Is the CCSD density matrix that of any state? Difluoramine (NHF₂) with N–H at 1.2 Å, (6e, 6o)

The model geometry is Cs, with these bond lengths in Å: each N–F 1.37; N–H 1.03. Angles: F1–N–F2 104°, H–N–F1 101°. From there N–H is set to 1.2 Å, the pieces moving rigidly. H is the Coulomb Hamiltonian of 6 electrons in the 6 natural orbitals of a ¹A′ CASSCF/def2-SVP solution, with 10 inner orbitals (6 a′, 4 a″) kept full. This finite model is defined by its integrals in double precision, and its lower bounds say nothing about the continuum.

Orbitals (Cs labels; main atomic weights):
1 (a′): σ(N–H); N 2p 50%, F 2p 22%
2 (a″): σ(N–F); F 2p 68%, N 2p 31%
3 (a′): σ(N–F, N–H); N 2p 43%, F 2p 37%
4 (a′): σ*(N–F, N–H); F 2p 32%, N 2p 28%, N 2s 22%
5 (a′): σ*(N–H); H 1s 47%, N 2p 40%
6 (a″): σ*(N–F); N 2p 59%, F 2p 29%

The determinant Φ with occupations |222000⟩ lies at −253.5123 hartree. E is H's lowest singlet eigenvalue, in millihartree (mEh) from there, and −E will be called the correlation energy. Which positivity conditions do the CCSD moments break, and does that take the CCSD energy below E?

Energy bounds are rounded outwards (lower ones down, upper ones up), and the Hartree–Fock, MP2, CCSD and CCSD(T) energies towards E. The bounds' gaps, and the percentages that follow, come from the printed numbers.

⟨H⟩ is linear in the one- and two-electron density matrices (the moments), so its minimum under conditions that every state obeys is a lower bound, here certified in interval arithmetic. The minimizing moments are called the optimum. With annihilators a, occupations n = a†a and their total N, ⟨B†B⟩ ≥ 0 for any linear combination B of monomials aa (D), a†a† (Q) or a†a (G). For aaa (T1) or a†aa (T2), the three-electron terms cancel in ⟨B†B + BB†⟩ ≥ 0. The moments are spin-invariant, and obey the sum rules ⟨X(N − 6)⟩ = ⟨XS_z⟩ = 0 for X = 1 or a†a.

Full CI (95 ¹A′ functions) gives a state Ψ with the leading weights |222000⟩ 0.938, |211101⟩ 0.0087, |112101⟩ 0.0070, |202002⟩ 0.0062, |121110⟩ 0.0054, |220020⟩ 0.0050. Ψ proves E ≤ −111.055 and is numerically exact, so a lower bound's gap to that is its own slack. MP2, CCSD (iterated from the CISD amplitudes) and CCSD(T) are floating-point values for the same H, on the restricted Hartree–Fock solution that Φ relaxes to. Its HOMO–LUMO gap is 1.10 hartree. In mEh from Φ, it lies at −0.581, MP2 at −80.182, CCSD at −110.320 and CCSD(T) at −110.871.

The CCSD moments are symmetrized matrix elements between its left (Λ) and right states. They obey the sum rules and give its energy, but since the two states differ, squares need not be positive. Like the optima, they are uncertified. In this selection, n with no arrow counts both spins, and S is an orbital's spin.
rounded mean of | Ψ | CCSD | DQG+T1+T2 | DQG
n₁ | 1.961 | 1.961 | 1.961 | 1.955
n₂ | 1.957 | 1.958 | 1.957 | 1.956
n₃ | 1.956 | 1.957 | 1.956 | 1.954
n₄ | 0.049 | 0.048 | 0.049 | 0.047
n₅ | 0.039 | 0.039 | 0.039 | 0.045
n₆ | 0.038 | 0.037 | 0.038 | 0.043
a†₆↑a†₆↓a₂↓a₂↑ | −0.080 | −0.079 | −0.080 | −0.098
a†₅↑a†₅↓a₃↓a₃↑ | −0.071 | −0.071 | −0.072 | −0.089
a†₄↑a†₄↓a₁↓a₁↑ | −0.065 | −0.065 | −0.066 | −0.087
S₄·S₆ | −0.012 | −0.012 | −0.012 | −0.010
S₂·S₃ | −0.009 | −0.009 | −0.009 | −0.007

An eigenvalue is the least value of a condition's mean square over B with coefficients of norm 1. For the CCSD moments:
condition | eigenvalue | its operator B
D | −0.00008 | 0.72 a₅↓a₅↑ − 0.63 a₆↓a₆↑ − 0.17 a₅↓a₄↑ + 0.17 a₅↑a₄↓ + …
Q | −0.00008 | 0.56 a†₁↑a†₃↓ − 0.56 a†₁↓a†₃↑ − 0.50 a†₁↑a†₁↓ + 0.31 a†₃↑a†₃↓ + 0.15 a†₂↑a†₂↓ + …
G | −0.00010 | 0.84 a†₁↑a₅↓ + 0.40 a†₂↑a₆↓ + 0.26 a†₃↑a₄↓ − 0.21 a†₃↑a₅↓ + …
T1 | above −10⁻⁵ | –
T2 | −0.00013 | 0.36 n₆↓a₄↑ + 0.28 n₄↓a₄↑ + 0.27 n₅↓a₄↑ + 0.26 n₅↑a₄↑ + 0.26 n₆↑a₄↑ + …

CCSD violates D, for example on orbitals 1 [σ(N–H)], 3 [σ(N–F, N–H)], 4 [σ*(N–F, N–H)] and 5 [σ*(N–H)]. Take B₁ = a₃↑a₁↑ and B₂ = a₅↑a₄↑.
rounded mean of | Ψ | CCSD
B₁†B₁ = n₁↑n₃↑ | 0.959180 | 0.959202
B₂†B₂ = n₄↑n₅↑ | 0.000762 | 0.000205
B₁†B₂ = a†₁↑a†₃↑a₅↑a₄↑ | −0.014942 | −0.014291
In the last column the cross term's size exceeds the Cauchy–Schwarz limit √(0.959202×0.000205) = 0.014023. For B = B₁ + 60B₂, ⟨B†B⟩ = 0.959202 + 3600×0.000205 − 120×0.014291 = −0.017718, against 1.909340 in Ψ.

CCSD violates Q, for example on orbitals 1 [σ(N–H)], 3 [σ(N–F, N–H)], 4 [σ*(N–F, N–H)] and 5 [σ*(N–H)]. Take B₁ = a†₄↑a†₅↑ and B₂ = a†₁↑a†₃↑.
rounded mean of | Ψ | CCSD
B₁†B₁ = (1−n₄↑)(1−n₅↑) = 1 − n₄↑ − n₅↑ + n₄↑n₅↑ | 0.956689 | 0.956777
B₂†B₂ = (1−n₁↑)(1−n₃↑) = 1 − n₁↑ − n₃↑ + n₁↑n₃↑ | 0.000715 | 0.000205
B₁†B₂ = a₅↑a₄↑a†₁↑a†₃↑ = a†₁↑a†₃↑a₅↑a₄↑ | −0.014942 | −0.014291
In the last column the cross term's size exceeds the Cauchy–Schwarz limit √(0.956777×0.000205) = 0.014005. For B = B₁ + 60B₂, ⟨B†B⟩ = 0.956777 + 3600×0.000205 − 120×0.014291 = −0.020143, against 1.737649 in Ψ.

The lower bounds L are:
conditions | L | gap over −E | seconds
DQ | −373.782 | 237% | 0.03
DQG | −116.961 | 5.3% | 0.05
DQG+T1 | −112.520 | 1.3% | 0.08
DQG+T1+T2 | −111.238 | 0.16% | 0.4
Each comes with an identity ⟨H⟩ − L = a sum of squares, which holds for any moments that obey the sum rules. Split by condition, the certificates found give, in mEh:
certificate | moments | D | Q | G | T1 | T2 | rounding | ⟨H⟩ − L
DQ | Ψ | 122.909 | 139.817 | – | – | – | 0.001 | 262.727
DQ | CCSD | 122.857 | 140.605 | – | – | – | 0.000 | 263.462
DQG | Ψ | 0.660 | 0.945 | 4.301 | – | – | 0.000 | 5.906
DQG | CCSD | 0.618 | 0.912 | 5.112 | – | – | −0.001 | 6.641
DQG+T1 | Ψ | 0.073 | 0.037 | 1.084 | 0.271 | – | 0.000 | 1.465
DQG+T1 | CCSD | 0.013 | 0.020 | 1.869 | 0.299 | – | −0.001 | 2.200
DQG+T1+T2 | Ψ | 0.000 | 0.000 | 0.114 | 0.004 | 0.064 | 0.001 | 0.183
DQG+T1+T2 | CCSD | 0.008 | 0.005 | 0.378 | 0.007 | 0.521 | −0.001 | 0.918

CCSD is at least 0.735 mEh above E (about 0.66% of −E), although no state has its moments. CCSD(T) is at least 0.184 mEh above E (about 0.17% of −E). MP2 is at least 30.873 mEh above E (about 28% of −E).